⁴³Sc in the f7/2–p3/2 shell model with a Gaussian force, spin 3/2

⁴³Sc is modelled as one proton and two neutrons outside an inert ⁴⁰Ca core, in the finite basis of the orbits 0f7/2 and 1p3/2 at ε = 0 and 2.1 MeV. They interact only through the force v exp(−r₁₂²/b²), for oscillator orbitals of length b, with v = −36, −24, 12 and 60 MeV in triplet-even, singlet-even, triplet-odd and singlet-odd states. Bound E, the lowest of the 13 levels with spin I = 3/2.

Bounds are rounded outwards (lower ones down, upper ones up). Gaps come from the printed numbers.

Diagonal elements of the interaction V, in MeV:
f7/2–f7/2, J = 0…7: −1.21, 0.99, −0.30, −0.07, −0.06, −0.58, 0.05, −2.33
f7/2–p3/2, J = 2…5: 0.71, −0.61, −0.05, −2.30 (T = 0) and −0.73, 0.11, −0.15, 0.43 (T = 1)
p3/2–p3/2, J = 0…3: −1.33, −0.19, −0.18, −2.10
Between J = 0 pairs in f7/2, p3/2, V ≈ [−1.21, −0.49; −0.49, −1.33].

Average over all determinants of protons (f7/2)¹, neutrons (f7/2)². Pair counts times means of the unrounded V, isospin 0 then 1, are (9/8)·(−1.079) + 1.875·(−0.093) for f7/2–f7/2. With Σε = 0, this centroid, taken without regard to spin, is −1.39.

H is the sum over 3 pairs of V + (ε₁ + ε₂)/2, whose lowest eigenvalues, with their (J, T), are at least −2.329 (7, 0), −1.724 (5, 0), −1.323 (0, 1) and −0.611 (3, 0). So E ≥ 3·(−2.329) ≥ −6.99.

Minimizing ⟨H⟩ over two-body density matrices that obey necessary conditions gives a lower bound. Coupled to good angular momentum, the matrix has 30 entries, with ⟨I²⟩ = 15/4 (which fixes the spin only on average) and ⟨T²⟩ ≥ 3/4. D, Q and G require ⟨O†O⟩ ≥ 0 for O = aa, a†a† and a†a, and T1 and T2 require ⟨O†O + OO†⟩ ≥ 0 for a†a†a† and a†a†a, in blocks labelled by the rank and isospin of O. Where a row's optimum clearly violates a block not yet imposed, one is named.
conditions | blocks, largest size | E ≥ | gap | violated eigenvalue | time
D | 12, 3 | −4.87 | 291% | G(7, 0): −0.070 | 20 ms
DQ | 24, 3 | −4.87 | 291% | G(7, 0): −0.070 | 30 ms
DG | 28, 4 | −4.15 | 210% | T2(7/2, 1/2): −0.019 | 40 ms
DQG | 40, 4 | −4.15 | 210% | T2(7/2, 1/2): −0.019 | 50 ms
+T1 | 58, 12 | −4.15 | 210% | T2(7/2, 1/2): −0.019 | 90 ms
+T2 | 79, 34 | −3.94 | 187% | – | 0.4 s
From above, diagonalization (84 states, 40 ms) gives −2.28. So −3.94 ≤ E ≤ −2.28 MeV, with the lower bound from the +T2 row, whose own certificate isn't printed. Gaps to that upper bound are shares of 0.89 MeV, the trial state's gain below the centroid.

In the trial state, the DQG certificate's squares make up its gap of 1.87 MeV (G 72%, D 28%). Of its 16 G blocks, these matter most. Listed, from unrounded values, are the lowest eigenvalue at the DQ optimum, the MeV lost if the block is dropped, its squares' value in the trial state, and the main transitions in its leading square.
block | eigenvalue | loss | value | transitions
(7, 0) | −0.07 | 0.22 | 0.80 | 100% f7/2→f7/2
(1, 0) | −0.01 | 0.065 | 0.20 | 76% f7/2→f7/2, 24% p3/2→p3/2
(5, 0) | −0.07 | 0.010 | 0.34 | 62% f7/2→f7/2, 33% p3/2→f7/2, 5% f7/2→p3/2

The orbits' occupations (uncertified), and the number of pairs in the fullest J = 0 isotriplet:
optimum | f7/2 | p3/2 | pairs
DQ | 2.91 | 0.09 | 2.11
DQG | 2.76 | 0.24 | 1.53
+T1 | 2.76 | 0.24 | 1.53
+T2 | 2.82 | 0.18 | 1.49
diagonalization | 2.37 | 0.63 | 0.37

The lowest level of each of these spins, with the same H, has these two lower bounds and upper bound:
I | DQG | +T2 | E ≤
1/2 | −3.96 | −3.85 | −0.50
3/2 | −4.15 | −3.94 | −2.28
5/2 | −4.41 | −4.08 | −1.07
7/2 | −4.70 | −4.27 | −3.42
9/2 | −5.05 | −4.32 | −2.62
11/2 | −5.17 | −4.33 | −2.98
13/2 | −4.98 | −4.31 | −2.54
These figures can't order I = 1/2, 3/2, 5/2, 9/2, 11/2 or 13/2 against I = 7/2.